A waveguide of width 4 with four bulges

x | 0 | 4 | 6 | 10 | 14 | 16 | 19 | 22 | 28 | 29 | 31
ceiling | 4 | 8 | 4 | 5 | 4 | 4 | 6 | 4 | 6 | 7 | 2
floor | 0 | 1 | −1 | −1 | 0 | −1 | −2 | −1 | 0 | −1 | −2

Two hard walls run straight between these heights, and level beyond them. Bound the eigenvalues λₙ of −∇² below the continuum.

Bounds are rounded outwards (lower ones down, upper ones up), and all levels with the potential V are rounded down. Gaps and percentages come from the printed numbers, and those over 300% keep two significant digits.

The continuum's edge is π²/16 = 0.6168503. A cross-section of width w costs at least V = π²/w², so the lowest level of −f″ + Vf is a lower bound. Trial states f(x) times the local transverse ground state instead see W = V + (π²(a² + ab + b²)/3 + (a − b)²/4)/w², where a and b are the floor's and ceiling's slopes. So every level of −f″ + Wf is an upper bound (Born–Huang).

x | w | a, b | Ww²
0 to 4 | 4 to 7 | 1/4, 1 | 23π²/16 + 9/64 = 14.33
4 to 6 | 7 to 5 | −1, −2 | 10π²/3 + 1/4 = 33.15
6 to 10 | 5 to 6 | 0, 1/4 | 49π²/48 + 1/64 = 10.09
10 to 14 | 6 to 4 | 1/4, −1/4 | 49π²/48 + 1/16 = 10.14
14 to 16 | 4 to 5 | −1/2, 0 | 13π²/12 + 1/16 = 10.75
16 to 19 | 5 to 8 | −1/3, 2/3 | 10π²/9 + 1/4 = 11.22
19 to 22 | 8 to 5 | 1/3, −2/3 | 10π²/9 + 1/4 = 11.22
22 to 28 | 5 to 6 | 1/6, 1/3 | 115π²/108 + 1/144 = 10.52
28 to 29 | 6 to 8 | −1, 1 | 4π²/3 + 1 = 14.16
29 to 31 | 8 to 4 | −1/2, −5/2 | 43π²/12 + 1 = 36.37

At the energy edge − κ², the solution that decays on the left starts with f′/f = κ. By Sturm, a level lies lower exactly if f has a node or ends with f′/f < −κ. In unit steps, integrate with each step's least V at κ = 0.59, and with its largest W at κ = 0.49. The integration carries unrounded values.

to x | w there | least V | f′/f | largest W | f′/f
1 | 19/4 | 0.437 | 0.481 | 0.896 | 0.658
2 | 11/2 | 0.326 | 0.365 | 0.635 | 0.558
3 | 25/4 | 0.253 | 0.255 | 0.474 | 0.423
4 | 7 | 0.201 | 0.148 | 0.367 | 0.290
5 | 6 | 0.201 | 0.069 | 0.921 | 0.604
6 | 5 | 0.274 | 0.069 | 1.326 | 0.911
7 | 21/4 | 0.358 | 0.146 | 0.404 | 0.493
8 | 11/2 | 0.326 | 0.177 | 0.366 | 0.323
9 | 23/4 | 0.299 | 0.176 | 0.334 | 0.210
10 | 6 | 0.274 | 0.154 | 0.305 | 0.113
11 | 11/2 | 0.274 | 0.138 | 0.335 | 0.063
12 | 5 | 0.326 | 0.171 | 0.406 | 0.086
13 | 9/2 | 0.395 | 0.251 | 0.501 | 0.190
14 | 4 | 0.487 | 0.369 | 0.634 | 0.363
15 | 9/2 | 0.487 | 0.426 | 0.672 | 0.475
16 | 5 | 0.395 | 0.388 | 0.531 | 0.428
17 | 6 | 0.274 | 0.284 | 0.449 | 0.352
18 | 7 | 0.201 | 0.167 | 0.312 | 0.210
19 | 8 | 0.154 | 0.040 | 0.229 | 0.044
20 | 7 | 0.154 | −0.076 | 0.229 | −0.106
21 | 6 | 0.201 | −0.157 | 0.312 | −0.194
22 | 5 | 0.274 | −0.179 | 0.449 | −0.153
23 | 31/6 | 0.370 | −0.099 | 0.421 | −0.129
24 | 16/3 | 0.347 | −0.025 | 0.394 | −0.129
25 | 11/2 | 0.326 | 0.033 | 0.370 | −0.156
26 | 17/3 | 0.307 | 0.069 | 0.348 | −0.220
27 | 35/6 | 0.290 | 0.084 | 0.327 | −0.347
28 | 6 | 0.274 | 0.082 | 0.309 | −0.647
29 | 8 | 0.154 | −0.034 | 0.393 | −1.765
30 | 6 | 0.154 | −0.158 | 1.010 | node
31 | 4 | 0.274 | −0.182 | 2.273 | –

The first ends above −0.59 with no node, so no level is below 0.2687. The second has a node, so λ₁ ≤ 0.3768. These and finer steps give these levels, where with V only the first is a bound:

step | levels with V | with W
1 | 0.2739, 0.3171, 0.3317, 0.4236, 0.5006, 0.5955 | 0.3756, 0.4542, 0.4832
1/4 | 0.2946, 0.3383, 0.3549, 0.4460, 0.5252, 0.61579 | 0.3448, 0.4313, 0.4586, 0.61540
1/32 | 0.3013, 0.3451, 0.3628, 0.4531, 0.5332 | 0.3367, 0.4249, 0.4519, 0.6052

Cutting off a lead 1.5 widths down with a Robin wall of coefficient κ leaves a tail that costs at least its threshold minus κ². So λₙ is at least the smaller of that and the cut region's n-th level, which finite elements bound by Lehmann–Goerisch. The same functions, with tails that decay at the rate κ, give upper bounds. Binding is the edge minus the upper bound.

n | κ | lower | upper | binding/edge | gap/binding
1 | 0.5408 | 0.324267 | 0.324270 | 47.4% | 0.0010%
2 | 0.459 | 0.406081 | 0.406085 | 34.2% | 0.0019%
3 | 0.4337 | 0.428661 | 0.428665 | 30.5% | 0.0021%
4 | 0.2974 | 0.528337 | 0.528349 | 14.3% | 0.014%
5 | 0.145 | 0.595779 | 0.595791 | 3.41% | 0.057%

Neumann cuts at x = 0 and 31 leave level 6 at or above 0.6842, so exactly five levels lie below the edge. Of the binding energies of the first five, in steps of 1/32, V gives 108%, 129%, 135%, 185% and 400%, and W gives 96%, 91%, 88%, 13% and nothing.